Contact forces on a line: energy bounds for AAAAABB with masses 4 : 1

Particles on a continuous line, at zero total momentum, have H = Σpᵢ²/2mᵢ − Σgᵢⱼ δ(xᵢ − xⱼ), with ħ = 1, masses m_A = 4 and m_B = 1, and couplings g_AA = 3, g_AB = 2 and g_BB = 1. Like particles are bosons. Bound the bottom E of the spectrum of AAAAABB, and test its stability.

Bounds given as decimals are rounded outwards (lower ones down, upper ones up), and decimal values of ε down. Percentages come from the printed numbers.

Pairs. If the kinetic energy is shared out as Σaᵢⱼpᵢⱼ², with pᵢⱼ conjugate to xᵢ − xⱼ, each attractive pair contributes at least −g²/4a. With μ the reduced mass, the naive a = 1/(12μ) drops the pairs' overall motion, and Hall and Post's a = (mᵢ + mⱼ)/(2μΣm) does not. Their optimized version also mixes spectators' momenta into each pᵢⱼ (particles are numbered alphabetically). Percentages are gaps to the best upper bound, relative to its size.
The attractive pairs AA, AB and BB get a = (1/24, 5/48, 1/6) and E ≥ 10 × (−54) + 10 × (−48/5) − 3/2 = −1275/2 (155%), or a = (1/11, 25/176, 1/11) and E ≥ 10 × (−99/4) + 10 × (−176/25) − 11/4 = −6413/20 (28%). With p₁₂ = (p₁ − p₂)/2, p₁₆ = (p₁ − p₆)/2 + (7/19)(p₂ + p₃ + p₄ + p₅) + (27/76)p₇ and p₆₇ = (p₆ − p₇)/2, the shares can be a = (0.096508, 0.12603, 0.078059), rounded down, and E ≥ −315.7 (26%).

Orderings. Cut space into the orderings of the particles, and split each contact's g into shares y and y′ for the two orderings that meet there. In one ordering, give the particles numbers u that step up by y from left to right. Completing the squares |∂ᵢΨ + 2mᵢuᵢΨ|², with Σmu shifted to 0, absorbs those shares and leaves the energy ε = −2[Σmu² − (Σmu)²/Σm], so E ≥ min ε. One choice is y = g/2. Another is Barta's, 2mᵢuᵢ = −∂ᵢ ln ψ for ψ = exp(−Σκᵢⱼ|xᵢ − xⱼ|) with κ = μg, and then ε is ψ's local energy. Mirror images are counted together.
Here κ = 6 (AA), 8/5 (AB) and 1/2 (BB).
ordering | ε for y = g/2 | 2mu from ψ | its ε
AAAAABB | −10821/44 | −136/5, −76/5, −16/5, 44/5, 104/5, 15/2, 17/2 | −5013/20
AAAABAB | −2768/11 | −136/5, −76/5, −16/5, 44/5, 43/10, 24, 17/2 | −249.7
AAAABBA | −11365/44 | −136/5, −76/5, −16/5, 44/5, 43/10, 53/10, 136/5 | −248.1
AAABAAB | −11189/44 | −136/5, −76/5, −16/5, 11/10, 12, 24, 17/2 | −249.4
AAABABA | −2870/11 | −136/5, −76/5, −16/5, 11/10, 12, 53/10, 136/5 | −247.8
AAABBAA | −11637/44 | −136/5, −76/5, −16/5, 11/10, 21/10, 76/5, 136/5 | −246.9
AABAAAB | −2793/11 | −136/5, −76/5, −21/10, 0, 12, 24, 17/2 | −249.7
AABAABA | −11461/44 | −136/5, −76/5, −21/10, 0, 12, 53/10, 136/5 | −248.1
AABABAA | −264 | −136/5, −76/5, −21/10, 0, 21/10, 76/5, 136/5 | −247.2
ABAAAAB | −11021/44 | −136/5, −53/10, −12, 0, 12, 24, 17/2 | −5013/20
ABAAABA | −257 | −136/5, −53/10, −12, 0, 12, 53/10, 136/5 | −4981/20
BAAAAAB | −244 | −17/2, −24, −12, 0, 12, 24, 17/2 | −1009/4
Halving is limited by AAABBAA, where u = (0, 3/2, 3, 4, 9/2, 11/2, 7) and E ≥ −2[1593/4 − (153/2)²/22] = −11637/44 (5.7%). Barta's choice is limited by BAAAAAB, and gives E ≥ −1009/4 (0.80%).

Best shares. Maximizing min ε, with y + y′ ≥ g at each contact, is a convex problem, whose solution is rounded here. The last column compares its multipliers with the orderings' probabilities in the best one-term trial state shown below, each rounded so that they add up to 1.
ordering | y | ε | probability
AAAAABB | 1.5, 1.5, 1.5, 1.5, 1.138, 0.5 | −250.3 | 0.229 / 0.229
AAAABAB | 1.5, 1.5, 1.5, 1.057, 0.862, 1.204 | −250.3 | 0.112 / 0.113
AAAABBA | 1.5, 1.5, 1.5, 1.045, 0.5, 0.796 | −250.3 | 0.034 / 0.035
AAABAAB | 1.5, 1.5, 0.975, 0.943, 1.5, 1.204 | −250.3 | 0.093 / 0.093
AAABABA | 1.5, 1.5, 0.965, 0.955, 1.121, 0.796 | −250.3 | 0.029 / 0.029
AAABBAA | 1.5, 1.5, 0.961, 0.5, 0.879, 1.5 | −250.3 | 0.022 / 0.022
AABAAAB | 1.5, 0.893, 1.025, 1.5, 1.5, 1.202 | −250.4 | 0.095 / 0.095
AABAABA | 1.5, 0.883, 1.035, 1.5, 1.12, 0.798 | −250.3 | 0.029 / 0.030
AABABAA | 1.5, 0.88, 1.039, 1.039, 0.88, 1.5 | −250.3 | 0.011 / 0.011
ABAAAAB | 0.809, 1.107, 1.5, 1.5, 1.5, 1.199 | −250.3 | 0.124 / 0.124
ABAAABA | 0.801, 1.117, 1.5, 1.5, 1.117, 0.801 | −250.4 | 0.019 / 0.020
BAAAAAB | 1.191, 1.5, 1.5, 1.5, 1.5, 1.191 | −250.3 | 0.203 / 0.199
So E ≥ −250.4, and with six decimals in y, E ≥ −250.251 (0.0016%, 0.1 s).

Upper bounds. The state exp(−Σ c × gap between neighbours) is continuous if each rate c depends only on the two groups that the gap separates, and an ordering then has weight Π1/c, as does its mirror image.
Barta's ψ has c = 136/5 (A|AAAABB), 17/2 (B|AAAAAB), 212/5 (AA|AAABB), 65/2 (AB|AAAAB), 16 (BB|AAAAA), 228/5 (AAA|AABB), 89/2 (AAB|AAAB) and 184/5 (ABB|AAAA), and the weighted mean of its unrounded ε gives E ≤ −250.2. A sum of six such terms gives −250.247 (0.4 s).

Result. The same method bounds the fragments, whose energies are the break-up thresholds. For the whole cluster, −250.251 ≤ E ≤ −250.247. The thresholds obey E(AAAAAB) ≥ −213.046, E(AAAAA) + E(BB) ≥ −180.250, E(AAAABB) ≥ −136.232 and E(AAAAB) + E(AB) ≥ −113.028, and the rest are no lower than the last, so AAAAABB is stable by at least 37.